A lower bound from an effective Hamiltonian: 8 electrons in 6 orbitals of methoxyamine with its H4–C–O–N dihedral at 60°

Methoxyamine (CH₅NO, SMILES CON), turned about its C–O bond so that the dihedral H4–C–O–N is 60° (from 180°). Bond lengths in Å: C–O 1.41; O–N 1.43. We keep 8 electrons in 6 localized RHF/6-31G orbitals, and freeze the other 18. Filled in the mean field: 1 = σ(C–O), 2 = σ(O–N), 3 = sp(O), 4 = p(O). Empty: 5 = σ*(O–N), 6 = σ*(C–O).
H = Σ h_pq E_pq + ½ Σ (pq|rs) (E_pq E_rs − δ_qr E_ps), where E_pq = a†_p↑ a_q↑ + a†_p↓ a_q↓. It is defined by these rounded integrals, in millihartree, with h_pq = h_qp and (pq|rs) = (qp|rs) = (rs|pq). Any others are small, and are set to zero.
h11 = −5182, h22 = −4831, h33 = −5277, h44 = −5026, h55 = −3868, h66 = −3590, h12 = −274, h13 = −341, h14 = 5, h15 = −42, h16 = 1000, h23 = −268, h25 = −1017, h26 = −86, h34 = −2, h35 = −19, h36 = −21, h46 = −1, h56 = −103
(11|11) = 820, (11|22) = 528, (11|33) = 577, (11|44) = 648, (11|55) = 504, (11|66) = 685, (22|22) = 730, (22|33) = 562, (22|44) = 591, (22|55) = 689, (22|66) = 449, (33|33) = 906, (33|44) = 730, (33|55) = 551, (33|66) = 512, (44|44) = 780, (44|55) = 564, (44|66) = 544, (55|55) = 704, (55|66) = 432, (66|66) = 653
(12|12) = 34, (13|13) = 27, (14|14) = 62, (15|15) = 27, (16|16) = 177, (23|23) = 40, (24|24) = 38, (25|25) = 207, (26|26) = 20, (34|34) = 105, (35|35) = 48, (36|36) = 37, (45|45) = 26, (46|46) = 25, (56|56) = 18
(11|12) = 20, (11|13) = 34, (11|15) = 8, (11|16) = −112, (11|23) = −14, (11|25) = 159, (11|26) = −22, (11|35) = −27, (11|36) = −49, (11|56) = 8, (22|12) = 51, (22|15) = 35, (22|16) = −129, (22|23) = 44, (22|25) = 48, (22|26) = 12, (22|35) = 53, (22|36) = 23, (22|56) = 4, (33|12) = −14, (33|13) = 14, (33|15) = −27, (33|16) = −171, (33|23) = 9, (33|25) = 190, (33|26) = 45, (33|35) = −20, (33|36) = 37, (33|56) = 54, (44|12) = 26, (44|13) = 35, (44|15) = 9, (44|16) = −178, (44|23) = 24, (44|25) = 183, (44|26) = 12, (44|35) = 5, (44|56) = 23, (55|12) = 36, (55|13) = 6, (55|15) = 27, (55|16) = −130, (55|23) = 26, (55|25) = 9, (55|26) = 16, (55|35) = 44, (55|36) = 17, (55|56) = 8, (66|13) = 16, (66|16) = −29, (66|23) = −5, (66|25) = 127, (66|26) = −20, (66|35) = −18, (66|36) = −42, (66|56) = 12
(12|13) = −8, (12|15) = 28, (12|16) = −21, (12|23) = 9, (12|25) = 11, (12|26) = −15, (12|35) = 14, (12|36) = 5, (12|56) = −18, (13|15) = −11, (13|16) = −24, (13|23) = −19, (13|25) = 11, (13|35) = −22, (13|36) = −23, (13|56) = 6, (14|24) = 21, (14|34) = 47, (14|45) = 13, (14|46) = −32, (15|16) = −8, (15|23) = 10, (15|26) = −15, (15|35) = 15, (15|36) = 6, (15|56) = −18, (16|25) = −73, (16|26) = −18, (16|36) = −11, (16|56) = −10, (23|25) = 18, (23|26) = 5, (23|35) = 40, (23|36) = 25, (24|34) = 30, (24|45) = 28, (24|46) = −7, (25|35) = −10, (25|56) = 14, (26|36) = 8, (26|56) = 16, (34|45) = 18, (34|46) = −20, (35|36) = 26, (35|56) = −5, (45|46) = −5

The aim is a lower bound on the lowest singlet level from a small matrix. The search is for the few configurations that have to be treated exactly. The exact low levels and their states were computed first, by diagonalization. No proof relies on them, but they were used to pose the problem, and help to choose where to start, which bounds to try or keep and when to stop. A ket such as |222ud0⟩ is the normalized, spin-adapted configuration with those occupations n1, n2, …, where u and d are single electrons that raise and lower the running spin by ½ (Condon–Shortley phases, creators in orbital order). Numbers are shown rounded, so 0.00 need not be exactly zero, and bounds are rounded outwards. Any number whose inputs aren't all shown comes from unrounded values, and a list of the lowest or largest may stop within a tie.

Setting up
E₁ ≤ E₂ ≤ … are the levels of H on the 105 singlet configurations of 8 electrons.
Measure energies from ⟨222200|H|222200⟩ = −23464. The mean field of |222200⟩, F_pq = h_pq + Σ_r n_r [(pq|rr) − ½(pr|rq)], has F11 = −979, F22 = −851, F33 = −805, F44 = −513, F55 = 440, F66 = 531, F12 = −181, F13 = −279, F23 = −217 and F56 = 62, with the rest at most 5 in size.
The lowest diagonal energies:
  |222200⟩ at 0
  ⟨222ud0|H|222ud0⟩ = F55 − F44 − (44|55) + 2(45|45) = 440 + 513 − 564 + 2·26 = 441 (p(O) → σ*(O–N))
  ⟨222u0d|H|222u0d⟩ = F66 − F44 − (44|66) + 2(46|46) = 531 + 513 − 544 + 2·25 = 550 (p(O) → σ*(C–O))
  ⟨22u2d0|H|22u2d0⟩ = F55 − F33 − (33|55) + 2(35|35) = 440 + 805 − 551 + 2·48 = 790 (sp(O) → σ*(O–N))
  |22u20d⟩ at 898, |u222d0⟩ at 969

Round 1
Gershgorin's theorem, with positive weights w, comes from a square (w_g c_f ± w_f c_g)² in the amplitudes of each two coupled configurations. Outside a chosen model space, it puts H above the diagonal matrix G_f = H_ff − R_f/w_f, with R_f = Σ |H_fg| w_g over the others outside. If the model space has m configurations, then by min-max level m + 1 is at least the lowest row G_f.
Take |222200⟩ as the model space. To reach a target t, start at w = 1 and keep raising each weight to the first whole number above R_f/(H_ff − t).
Take the target t = 0.2 H_ff − 270, the best for the fold below of ten that were tried, each raised by bisection as far as limited weights allow. 27 rows fall short, the worst needing 912/623 = 1.5 for |222ud0⟩, 1664/902 = 1.8 for |22u2d0⟩ and 1681/988 = 1.7 for |22u20d⟩. The weights settle at 35 for |22u2d0⟩; 31 for |22u20d⟩; 28 for |u222d0⟩; 26 for |2u220d⟩; 24 for |2u22d0⟩, |2ud2ud⟩ and |u2d2ud⟩; 2 to 23 for 97 more. For example:
  |22u2d0⟩: 790 − (303·28 to |u222d0⟩ + 222·20 to |2ud220⟩ + 18461 to 33 others)/35 = −107
Let i and j run over a model space, and on the span of the other configurations let H be at least a diagonal matrix with entries b_f > e. Completing the square in their amplitudes folds them into the effective Hamiltonian M_ij = H_ij − Σ_f H_if H_fj/(b_f − e) (Löwdin's partitioning). As H − e has no more negative eigenvalues than M − e, and M falls as e rises, level k is at least the lesser of e and M's k-th eigenvalue.
Fold into |222200⟩, with b_f = 0.2 H_ff − 270 and e = −273. This e is a round value near the best one, which was found numerically. The largest terms:
  |202220⟩: coupling 207; H_ff = 1674, b_f − e = 338
  |uu22dd⟩: coupling −100; H_ff = 2028.5, b_f − e = 409
  |ud22ud⟩: coupling 88; H_ff = 1701.5, b_f − e = 343
  |022202⟩: coupling 177; H_ff = 2107, b_f − e = 424
Then:
  M11 = 0 − 207²/338 − 177²/424 − 100²/409 − … = −273.04
So E₁ ≥ −273.1.
A configuration with the coupling v to M's eigenvector costs the bound v²/(b_f − e), against a second-order estimate of v²/(H_ff − e). Moving it into the model space should save about the difference, but moving in a low configuration may instead raise every b_f.
Candidates:
  |22u2d0⟩: H_ff = 790, v = −2.83, cost 0.050, estimate 0.0075
  |22u20d⟩: H_ff = 898, v = 4.2, cost 0.099, estimate 0.015
  |202220⟩: H_ff = 1674, v = 207, cost 127, estimate 22
  |uu22dd⟩: H_ff = 2028.5, v = −100.5, cost 25, estimate 4.4
  |022202⟩: H_ff = 2107, v = 177, cost 74, estimate 13
Moving in each pair, with a new scan of the targets for each:
  |22u2d0⟩ and |22u20d⟩, with t = 40: E₁ ≥ −197
  |22u2d0⟩ and |202220⟩, with t = 0.2 H_ff − 180: E₁ ≥ −194
  |22u2d0⟩ and |uu22dd⟩, with t = 0.3 H_ff − 330: E₁ ≥ −216
  |22u2d0⟩ and |022202⟩, with t = −20: E₁ ≥ −190
  |22u20d⟩ and |202220⟩, with t = −60: E₁ ≥ −160
  |22u20d⟩ and |uu22dd⟩, with t = 0.3 H_ff − 350: E₁ ≥ −223
  |22u20d⟩ and |022202⟩, with t = 0.2 H_ff − 190: E₁ ≥ −212
  |202220⟩ and |uu22dd⟩, with t = −70: E₁ ≥ −174
  |202220⟩ and |022202⟩, with t = 0.2 H_ff − 230: E₁ ≥ −142
  |uu22dd⟩ and |022202⟩, with t = 0.2 H_ff − 230: E₁ ≥ −213

Round 2
Take |222200⟩, |202220⟩ and |022202⟩ as the model space.
Take the target t = 0.2 H_ff − 230. 28 rows fall short, the worst needing 912/583 = 1.6 for |222ud0⟩, 1638/862 = 1.9 for |22u2d0⟩ and 1648/948 = 1.7 for |22u20d⟩. The weights settle at 33 for |22u2d0⟩; 29 for |22u20d⟩; 27 for |u222d0⟩; 25 for |2u220d⟩; 23 for |2ud2ud⟩ and |u2d2ud⟩; 22 for |2u22d0⟩; 2 to 21 for 95 more. For example:
  |22u2d0⟩: 790 − (303·27 to |u222d0⟩ + 171·22 to |2u22d0⟩ + 16440 to 32 others)/33 = −70
Fold into |222200⟩, |202220⟩ and |022202⟩, with b_f = 0.2 H_ff − 230 and e = −142. The largest terms:
  |2ud220⟩: couplings 14, −281, 0; H_ff = 1617, b_f − e = 235
  |u2d202⟩: couplings 16, 0, −382; H_ff = 1923, b_f − e = 297
  |ud2220⟩: couplings 0, −226, 0; H_ff = 1824, b_f − e = 277
  |uu22dd⟩: couplings −100, −126, −126; H_ff = 2028.5, b_f − e = 318
  |ud2202⟩: couplings 25, 0, −259; H_ff = 2036, b_f − e = 319
Then:
  M11 = 0 − 100²/318 − 88²/252 − 48²/310 − … = −96.4
  M22 = 1674 − 281²/235 − 226²/277 − 126²/318 − … = 950.8
  M33 = 2107 − 382²/297 − 259²/319 − 120²/148 − … = 1101.9
  M23 = 0 − 177·207/672 − 126·126/318 − 20·30/107 + … = −122.7
  M12 = 207 − 100·126/318 + 14·281/235 − 88·37/252 + … = 152.2
M's lower triangle:
  |222200⟩: −96.45
  |202220⟩: 152.2, 950.8
  |022202⟩: 150.3, −122.7, 1101.9
Its eigenvalues are −140.5, 923.4 and 1173.3. So E₁ ≥ −142.
The eigenvector for E₁ is (0.98, −0.15, −0.13). Candidates:
  |22u2d0⟩: H_ff = 790, v = 1.1, cost 0.017, estimate 0.001
  |2ud220⟩: H_ff = 1617, v = 57, cost 14, estimate 1.8
  |u222d0⟩: H_ff = 969, v = 1.5, cost 0.021, estimate 0.002
  |u2d202⟩: H_ff = 1923, v = 66, cost 15, estimate 2.1
  |ud22ud⟩: H_ff = 1701.5, v = 76, cost 23, estimate 3.1
Moving in each pair, with a new scan of the targets for each:
  |22u2d0⟩ and |2ud220⟩, with t = 0.2 H_ff − 130: E₁ ≥ −121
  |22u2d0⟩ and |u222d0⟩, with t = 0.2 H_ff − 120: E₁ ≥ −122
  |22u2d0⟩ and |u2d202⟩, with t = 0.2 H_ff − 110: E₁ ≥ −140
  |22u2d0⟩ and |ud22ud⟩, with t = 0.2 H_ff − 80: E₁ ≥ −120
  |2ud220⟩ and |u222d0⟩, with t = 0: E₁ ≥ −123
  |2ud220⟩ and |u2d202⟩, with t = 0.2 H_ff − 160: E₁ ≥ −117
  |2ud220⟩ and |ud22ud⟩, with t = 0.2 H_ff − 130: E₁ ≥ −99
  |u222d0⟩ and |u2d202⟩, with t = 40: E₁ ≥ −113
  |u222d0⟩ and |ud22ud⟩, with t = 0.2 H_ff − 110: E₁ ≥ −106
  |u2d202⟩ and |ud22ud⟩, with t = 0.2 H_ff − 160: E₁ ≥ −103

Round 3
Take |222200⟩, |202220⟩, |022202⟩, |2ud220⟩ and |ud22ud⟩ as the model space.
Take the target t = 0.2 H_ff − 130. 30 rows fall short, the worst needing 912/483 = 1.9 for |222ud0⟩, 1416/762 = 1.9 for |22u2d0⟩ and 1619/848 = 1.9 for |22u20d⟩. The weights settle at 40 for |22u2d0⟩ and |22u20d⟩; 33 for |u222d0⟩ and |2u220d⟩; 29 for |2u22d0⟩ and |u2220d⟩; 25 for |u2d2ud⟩; 3 to 24 for 93 more. For example:
  |22u2d0⟩: 790 − (303·33 to |u222d0⟩ + 171·29 to |2u22d0⟩ + 15276 to 31 others)/40 = 34
Fold into |222200⟩, |202220⟩, |022202⟩, |2ud220⟩ and |ud22ud⟩, with b_f = 0.2 H_ff − 130 and e = −99. The largest terms:
  |22u2d0⟩: couplings −2.8, −25, 0, 222, 0; H_ff = 790, b_f − e = 127
  |2ud2ud⟩: couplings 0, 0, 0, 35, 268; H_ff = 1634, b_f − e = 296
  |2022ud⟩: couplings 0, 88, 0, 0, −264; H_ff = 1804, b_f − e = 330
  |u2d202⟩: couplings 16, 0, −382, 0, 0; H_ff = 1923, b_f − e = 354
  |ud2220⟩: couplings 0, −226, 0, 291, 76; H_ff = 1824, b_f − e = 334
  |uu22dd⟩: couplings −100, −126, −126, 0, −292; H_ff = 2028.5, b_f − e = 375
Then:
  M11 = 0 − 100²/375 − 48²/367 − 37²/348 − … = −54.0
  M22 = 1674 − 226²/334 − 177²/729 − 126²/375 − … = 1360.8
  M33 = 2107 − 382²/354 − 259²/376 − 120²/205 − … = 1276.5
  M44 = 1617 − 222²/127 − 291²/334 − 232²/367 − … = 703.5
  M24 = −281.4 + 226·291/334 + 25·222/127 + 40·232/367 + … = 8.4
M's lower triangle:
  |222200⟩: −54.0
  |202220⟩: 158.3, 1360.8
  |022202⟩: 166.3, −102.1, 1276.5
  |2ud220⟩: 62.4, 8.4, 2.3, 703.5
  |ud22ud⟩: −1.9, 31.3, −35.7, −82.47, 678.9
Its eigenvalues are −98.9, 608.0, 775.2, 1248.3 and 1433.1. So E₁ ≥ −99.

A trial state for E₁
Let ψ be the normalized lowest state in a trial space of selected configurations, with the mean μ (an upper bound), the residual r = (H − μ)ψ and the variance σ² = |r|². Select |222200⟩, |202220⟩, |022202⟩, |2ud220⟩ and |ud22ud⟩. Then μ = −44.6 and σ² = 17800. Here ψ = 0.99|222200⟩ − 0.12|202220⟩ − 0.08|022202⟩ − 0.05|ud22ud⟩ − 0.03|2ud220⟩.

Result
So E₁ lies in [−99, −44.6], a window of 54.4. Diagonalization gives E₁ = −53.4 and E₂ = 358 (computed).

A second case: 8 electrons in a triplet, with the same Hamiltonian

The aim is a lower bound on the lowest triplet level from a small matrix. The search is for the few configurations that have to be treated exactly. Again the exact levels and states were used to pose the problem, and help to choose where to start, which bounds to try or keep and when to stop.

Setting up
E₁ ≤ E₂ ≤ … are the levels of H on the 105 triplet configurations of 8 electrons.
Measure energies from ⟨222uu0|H|222uu0⟩ = −23075. The mean field of |222uu0⟩ has F11 = −1105.5, F22 = −837.5, F33 = −955.5, F44 = −352, F55 = 241, F66 = 422.5, F12 = −160.5, F13 = −292, F16 = 43, F23 = −195, F25 = −165.5, F35 = 24 and F56 = 40.5, with the rest at most 12.5 in size.
The lowest diagonal energies:
  |222uu0⟩ at 0
  ⟨222u0u|H|222u0u⟩ = F66 − F55 + ½(55|55) − (55|66) + ½(45|45) − ½(46|46) + ½(56|56) = 422.5 − 241 + ½·704 − 432 + ½·26 − ½·25 + ½·18 = 111 (σ*(O–N) → σ*(C–O))
  ⟨2u22u0|H|2u22u0⟩ = F44 − F22 + ½(44|44) − (22|44) + ½(24|24) − ½(25|25) + ½(45|45) = −352 + 837.5 + ½·780 − 591 + ½·38 − ½·207 + ½·26 = 213 (σ(O–N) → p(O))
  |22u2u0⟩ at 305, |22u20u⟩ at 435

Round 1
Take |222uu0⟩ as the model space.
Take the target t = −410, the best for the fold below of ten that were tried, each raised by bisection as far as limited weights allow. 16 rows fall short, the worst needing 979/521 = 1.9 for |222u0u⟩, 1365/715 = 1.9 for |22u2u0⟩ and 1409/845 = 1.7 for |22u20u⟩. The weights settle at 8 for |22u2u0⟩; 7 for |2u22u0⟩ and |22u20u⟩; 6 for |u2220u⟩, |u222u0⟩ and |2u220u⟩; 2 to 5 for 81 more; 1 elsewhere. For example:
  |22u2u0⟩: 305 − (273·6 to |u222u0⟩ + 191·7 to |2u22u0⟩ + 2587 to 32 others)/8 = −390
Fold into |222uu0⟩, with b_f = G_f and e = −427. This e is a round value near the best one, which was found numerically. The largest terms:
  |222u0u⟩: coupling 39; H_ff = 111, b_f − e = 78
  |2u2u20⟩: coupling −147; H_ff = 839, b_f − e = 81
  |ud2u2u⟩: coupling −62; H_ff = 1832.5, b_f − e = 128
  |022uu2⟩: coupling 177; H_ff = 2143, b_f − e = 693
Then:
  M11 = 0 − 147²/81 − 177²/693 − 62²/128 − … = −428.94
So E₁ ≥ −429.
Candidates:
  |22u2u0⟩: H_ff = 305, v = 2, cost 0.11, estimate 0.005
  |2u22u0⟩: H_ff = 213, v = 0, cost 0, estimate 0
  |2u2u20⟩: H_ff = 839, v = −147, cost 266, estimate 17
  |ud2u2u⟩: H_ff = 1832.5, v = −62, cost 30, estimate 1.7
  |022uu2⟩: H_ff = 2143, v = 177, cost 45, estimate 12
Moving in each pair, with a new scan of the targets for each:
  |22u2u0⟩ and |2u22u0⟩, with t = 0.2 H_ff − 370: E₁ ≥ −413
  |22u2u0⟩ and |2u2u20⟩, with t = −340: E₁ ≥ −439
  |22u2u0⟩ and |ud2u2u⟩, with t = −340: E₁ ≥ −439
  |22u2u0⟩ and |022uu2⟩, with t = −340: E₁ ≥ −439
  |2u22u0⟩ and |2u2u20⟩, with t = −370: E₁ ≥ −440
  |2u22u0⟩ and |ud2u2u⟩, with t = −360: E₁ ≥ −420
  |2u22u0⟩ and |022uu2⟩, with t = −370: E₁ ≥ −440
  |2u2u20⟩ and |ud2u2u⟩, with t = −410: E₁ ≥ −409
  |2u2u20⟩ and |022uu2⟩, with t = −410: E₁ ≥ −410
  |ud2u2u⟩ and |022uu2⟩, with t = −410: E₁ ≥ −419

Round 2
Take |222uu0⟩, |2u2u20⟩ and |ud2u2u⟩ as the model space.
Take the target t = −410. 13 rows fall short, the worst needing 965/521 = 1.9 for |222u0u⟩, 1365/715 = 1.9 for |22u2u0⟩ and 1409/845 = 1.7 for |22u20u⟩. The weights settle at 8 for |22u2u0⟩; 7 for |2u22u0⟩ and |22u20u⟩; 6 for |u2220u⟩, |u222u0⟩ and |2u220u⟩; 2 to 5 for 62 more; 1 elsewhere. For example:
  |22u2u0⟩: 305 − (273·6 to |u222u0⟩ + 191·7 to |2u22u0⟩ + 2584 to 32 others)/8 = −390
Fold into |222uu0⟩, |2u2u20⟩ and |ud2u2u⟩, with b_f = G_f and e = −409. The largest terms:
  |22uu20⟩: couplings 55, 149, 0; H_ff = 982, b_f − e = 232
  |2udu2u⟩: couplings 0, 9.9, 281; H_ff = 1789, b_f − e = 852
  |202u2u⟩: couplings 0, 7, −235; H_ff = 1795, b_f − e = 907
  |u22udu⟩: couplings 29, −44, −213; H_ff = 902, b_f − e = 399
  |u2du2u⟩: couplings 4.2, −3.5, 151; H_ff = 1996.5, b_f − e = 87
Then:
  M11 = 0 − 5²/0.62 − 177²/1135 − 39²/85 − … = −151.9
  M22 = 839 − 149²/232 − 177²/1186 − 114²/508 − … = 633.7
  M33 = 1832.5 − 151²/87 − 213²/399 − 281²/852 − … = 1185.2
  M23 = 58.0 − 44·213/399 − 52·89.5/361 − 177·62/1186 + … = −5.7
  M13 = −62.2 + 71·89.5/361 + 29·213/399 + 67·128/666 + … = −10.4
M's lower triangle:
  |222uu0⟩: −151.86
  |2u2u20⟩: −174.4, 633.69
  |ud2u2u⟩: −10.4, −5.7, 1185.24
Its eigenvalues are −188.9, 670.6 and 1185.4. So E₁ ≥ −409.
The eigenvector for E₁ is (0.98, 0.21, 0.01). Candidates:
  |222u0u⟩: H_ff = 111, v = 41, cost 20, estimate 3.2
  |22u2u0⟩: H_ff = 305, v = 1.96, cost 0.20, estimate 0.005
  |22uu20⟩: H_ff = 982, v = 85, cost 31, estimate 5.2
  |2u22u0⟩: H_ff = 213, v = 0, cost 0, estimate 0
  |u222u0⟩: H_ff = 526, v = −4.9, cost 39, estimate 0.026
Moving in each pair, with a new scan of the targets for each:
  |222u0u⟩ and |22u2u0⟩, with t = −340: E₁ ≥ −438
  |222u0u⟩ and |22uu20⟩, with t = 0.2 H_ff − 450: E₁ ≥ −408
  |222u0u⟩ and |2u22u0⟩, with t = −360: E₁ ≥ −420
  |222u0u⟩ and |u222u0⟩, with t = −350: E₁ ≥ −414
  |22u2u0⟩ and |22uu20⟩, with t = −340: E₁ ≥ −439
  |22u2u0⟩ and |2u22u0⟩, with t = −330: E₁ ≥ −352
  |22u2u0⟩ and |u222u0⟩, with t = −310: E₁ ≥ −338
  |22uu20⟩ and |2u22u0⟩, with t = −360: E₁ ≥ −420
  |22uu20⟩ and |u222u0⟩, with t = −350: E₁ ≥ −414
  |2u22u0⟩ and |u222u0⟩, with t = −310: E₁ ≥ −396

Round 3
Take |222uu0⟩, |2u2u20⟩, |ud2u2u⟩, |22u2u0⟩ and |u222u0⟩ as the model space.
Take the target t = −310. 15 rows fall short, the worst needing 965/421 = 2.3 for |222u0u⟩, 1395/745 = 1.9 for |22u20u⟩ and 1277/854 = 1.5 for |2u220u⟩. The weights settle at 7 for |22u20u⟩; 6 for |222u0u⟩, |u2220u⟩ and |2u220u⟩; 5 for |2ud2uu⟩ and |u2d2uu⟩; 2 to 4 for 73 more; 1 elsewhere. For example:
  |22u20u⟩: 435 − (263·6 to |u2220u⟩ + 222·6 to |2u220u⟩ + 2174 to 27 others)/7 = −291
Fold into |222uu0⟩, |2u2u20⟩, |ud2u2u⟩, |22u2u0⟩ and |u222u0⟩, with b_f = G_f and e = −338. The largest terms:
  |2u22u0⟩: couplings 0, 0, 0, 191, 145; H_ff = 213, b_f − e = 146
  |2udu2u⟩: couplings 0, 9.9, 281, 0, 0; H_ff = 1789, b_f − e = 618
  |202u2u⟩: couplings 0, 7, −235, 0, 0; H_ff = 1795, b_f − e = 37
  |u22udu⟩: couplings 29, −44, −213, 0, 0.41; H_ff = 902, b_f − e = 209
  |u22duu⟩: couplings 71, −52, −89.5, 0, −0.71; H_ff = 1028.5, b_f − e = 112
  |022uu2⟩: couplings 177, 0, −26, 0, 0; H_ff = 2143, b_f − e = 254
Then:
  M11 = 0 − 177²/254 − 39²/32 − 71²/112 − … = −258.2
  M22 = 839 − 149²/395 − 37²/48 − 64²/150 − … = 614.5
  M33 = 1832.5 − 235²/37 − 213²/209 − 281²/618 − … = −261.7
  M44 = 305 − 191²/146 − 142²/335 − 177²/999 − … = −121.9
  M45 = 273 − 191·145/146 + 30·24/52 − 59·69/310 + … = 96.3
M's lower triangle:
  |222uu0⟩: −258.15
  |2u2u20⟩: −152.8, 614.48
  |ud2u2u⟩: 45.75, −27.9, −261.68
  |22u2u0⟩: 2.4, 0.8, 0.3, −121.9
  |u222u0⟩: −4.2, −0.7, −0.5, 96.3, 160.7
Its eigenvalues are −315.4, −231.9, −151.5, 190.4 and 641.8. So E₁ ≥ −338.

A trial state for E₁
Select |222uu0⟩, |2u2u20⟩, |ud2u2u⟩, |22u2u0⟩ and |u222u0⟩. Then μ = −26.59 and σ² = 54500. Here ψ = 0.99|222uu0⟩ + 0.17|2u2u20⟩ + 0.03|ud2u2u⟩ − 0.02|22u2u0⟩ + 0.02|u222u0⟩.

Result
So E₁ lies in [−338, −26.5], a window of 311.5. Diagonalization gives E₁ = −72.1 and E₂ = 3 (computed).